A band-filling lower bound for the Kondo lattice model on the simple cubic lattice at n = 5/8

Spin-½ electrons move on an infinite three-dimensional lattice. Each site i also has a localized spin ½, labelled i′. The bond vectors, in the lattice basis, are (1,0,0), (0,1,0), (0,0,1). Each site has six bonds.

  H = −Σ_bonds t T_ij + Σ_sites J_K S_i·S_i′,

with T_ij = Σ_σ (c†_iσ c_jσ + h.c.), n_i = n_i↑ + n_i↓ and S_i the spin at i. Here t = 1 and J_K = 1. There are n = 5/8 electrons per site, and e is the ground-state energy per site. How well does Pauli's principle for composite fermions bound e?

Bounds are rounded outwards (lower ones down, upper ones up). Gaps and percentages come from the printed numbers.

All sites are equivalent, so a ground state averaged over lattice symmetries and spin rotations has ⟨n_iσ⟩ = 5/16. Let F_i = (S_i′·σ)c_i, with σ the Pauli matrices, and y = S_i·S_i′. Summed over spin, c†F = 2y and F†F = (3/4)n_i − 2y. The mean anticommutators are 1 for c and 3/4 − 2⟨y⟩ for F, with no cross term, and ⟨y⟩ ≥ −15/32 makes the latter at most 27/16. For any μ and λ, H − (μ − 3λ/4)N is a quadratic form in (c, F), and each level ε of the hopping matrix gives it the block [[ε − μ, 0.25 + λ/2], [0.25 + λ/2, λ]]. Since 0 ≤ A†A ≤ {A, A†} for any sum A of these operators, the matching block of occupations lies between 0 and diag(1, 27/16). Its least energy f is the sum of the negative eigenvalues of that diagonal matrix times the form's block. They solve E² − τE + D = 0, with τ the product's trace and D its determinant. With both spins,
  e ≥ 0.625μ − (15/32)λ + 2 avg f(ε),
where avg is the mean over the levels.

The band is ε = −2 cos k₁ − 2 cos k₂ − 2 cos k₃. Let w sum the products of t over the walks of j steps from the origin to each site. By j:
    1: 1 on (−1,0,0), (0,−1,0), (0,0,−1), (0,0,1), (0,1,0), (1,0,0). Σw² = 6.
    2: 6 on (0,0,0); 2 on (−1,−1,0), (−1,0,−1), (−1,0,1), (−1,1,0), (0,−1,−1), (0,−1,1), (0,1,−1), (0,1,1), (1,−1,0), (1,0,−1), (1,0,1), (1,1,0); 1 on (−2,0,0), (0,−2,0), (0,0,−2), (0,0,2), (0,2,0), (2,0,0). Σw² = 90.
    3: 15 on 6 sites; 6 on 8 sites; 3 on 24 sites; 1 on 6 sites. Σw² = 1860.
    4: 90 on (0,0,0); 48 on 12 sites; 28 on 6 sites; 12 on 24 sites; 6 on 12 sites; 4 on 24 sites; 1 on 6 sites. Σw² = 44730.
    5: 310 on 6 sites; 180 on 8 sites; 110 on 24 sites; 45 on 6 sites; 30 on 24 sites; 20 on 24 sites; 10 on 24 sites; 5 on 24 sites; 1 on 6 sites. Σw² = 1172556.
    6: 1860 on (0,0,0); 1200 on 12 sites; 795 on 6 sites; 480 on 24 sites; 300 on 12 sites; 210 on 24 sites; 90 on 8 sites; 66 on 6 sites; 60 on 48 sites; 30 on 24 sites; 20 on 12 sites; 15 on 24 sites; 6 on 24 sites; 1 on 6 sites. Σw² = 32496156.
The moment M_j = avg ε^j is (−1)^j w at the start, and M_2j = Σw². So M_2 = 6, M_4 = 90, M_6 = 1860 and M_8 = 44730, and odd ones vanish.

A site's |t| add up to 6, so x = ε/6 lies in [−1, 1], and any polynomial p(x) ≤ f there gives a bound. It suffices that p ≤ 0, p ≤ τ and p² − τp + D ≥ 0, which exact root isolation confirms. The mean of x^j is M_j/6^j, shown rounded where it is long.
  μ = −1.1, λ = 0: τ = ε + 1.1, D = −27/256, p = −3.257x² + 1.806x − 0.289, and −0.6875 + 2(−0.289 − 3.257 × 1/6) gives e ≥ −2.3512.
  μ = −1.9, λ = 0: τ = ε + 1.9, D = −27/256, p = −1.254x⁴ + 2.657x³ − 1.853x² + 0.5x − 0.08, and −1.1875 + 2(−0.08 − 1.853 × 1/6 − 1.254 × 5/72) gives e ≥ −2.1394.
  μ = −1.7, λ = 0: τ = ε + 1.7, D = −27/256, p = 2.276x⁶ − 2.756x⁵ − 2.257x⁴ + 4.522x³ − 2.12x² + 0.39x − 0.069, and −1.0625 + 2(−0.069 − 2.12 × 1/6 − 2.257 × 5/72 + 2.276 × 0.039866) gives e ≥ −2.0392.
For the last, with each entry rounded from its exact value:
ε | τ | D | roots | f | p
−6 | −4.300 | −0.105 | −4.324, 0.024 | −4.324 | −4.326
−4.5 | −2.800 | −0.105 | −2.837, 0.037 | −2.837 | −3.117
−3 | −1.300 | −0.105 | −1.377, 0.077 | −1.377 | −1.379
−1.5 | 0.200 | −0.105 | −0.240, 0.440 | −0.240 | −0.375
0 | 1.700 | −0.105 | −0.060, 1.760 | −0.060 | −0.069
1.5 | 3.200 | −0.105 | −0.033, 3.233 | −0.033 | −0.044
3 | 4.700 | −0.105 | −0.022, 4.722 | −0.022 | −0.030
4.5 | 6.200 | −0.105 | −0.017, 6.217 | −0.017 | −0.024
6 | 7.700 | −0.105 | −0.014, 7.714 | −0.014 | −0.014

Upper bounds come from trial states. Uncorrelated sites, filled at random so as to minimize just the on-site terms, have energy −0.46875. A Fermi sea among frozen local spins (a net spin of 0.46 per site) gives e ≤ −1.7656. Separate rods holding 1/2 of the bonds, in matrix-product states of bond dimension 50, give e ≤ −1.3243. A gap is the distance from a lower bound to −1.7656, relative to the energy −0.46875 + 1.7656 ≈ 1.2969 gained over the uncorrelated sites.

Higher degrees use longer walks:
highest degree allowed | μ | λ | lower bound | gap | seconds
2 | −1.1 | 0 | −2.3512 | 45% | 0.3
4 | −1.9 | 0 | −2.1394 | 29% | 0.3
6 | −1.7 | 0 | −2.0392 | 21% | 0.4
8 | −1.47 | 0.04 | −1.9380 | 13% | 0.4
12 | −1.39 | 0.05 | −1.9110 | 11% | 0.5
16 | −1.37 | 0.04 | −1.9048 | 11% | 0.7
24 | −1.39 | 0.04 | −1.8968 | 10% | 1

Bounding the two parts of H separately gives −1.7775 for the free band (at degree 24) and −15/32 for the on-site term, or −2.2463 together, a gap of 37%. The table's last row closes 73% of that. With λ = 0, which leaves out the identity for F†F, degree 24 gives −1.9236 in place of −1.8968.

Anderson's bound instead spreads one cell of H − μN over equivalent terms of an operator h on the sites 000 001 010 011, numbered from 1, and takes its lowest level over all particle numbers. Sites are named by position, so 100 is the site at (1,0,0). The best weights, at μ = −0.53, round to
  h = −3(T_12 + T_13 + T_24 + T_34)/4 + (S_1·S_1′ + S_2·S_2′ + S_3·S_3′ + S_4·S_4′)/4 + 0.53(n_1 + n_2 + n_3 + n_4)/4.
With 0, 1, 2, … electrons the lowest levels are about 0.00, −1.47, −2.753, −2.754, −2.742, −2.49, −2.22, −0.67, 1.06. The proved minimum gives e ≥ −2.7538 − 0.53 × 0.625 ≥ −3.0851. A separate certificate, not shown, has less rounded coefficients, and its own minimum over all particle numbers gives −3.0845.
Below, J_K varies, and new upper bounds are from mean-field states.
J_K | separate parts | degree 24 | cluster | upper bound
0.25 | −1.8946 | −1.7873 | −3.0170 | −1.7573
0.5 | −2.0118 | −1.8095 | −3.0366 | −1.7592
1 | −2.2463 | −1.8968 | −3.0845 | −1.7656
2 | −2.7150 | −2.1684 | −3.2211 | −1.8005
4 | −3.6525 | −2.8965 | −3.6861 | −1.9379
The cluster never beats the degree-24 bound here.

Result: −1.8968 ≤ e ≤ −1.7656, a gap of 10%. The lower bound comes from band filling at degree 24, by a separate certificate that is not shown.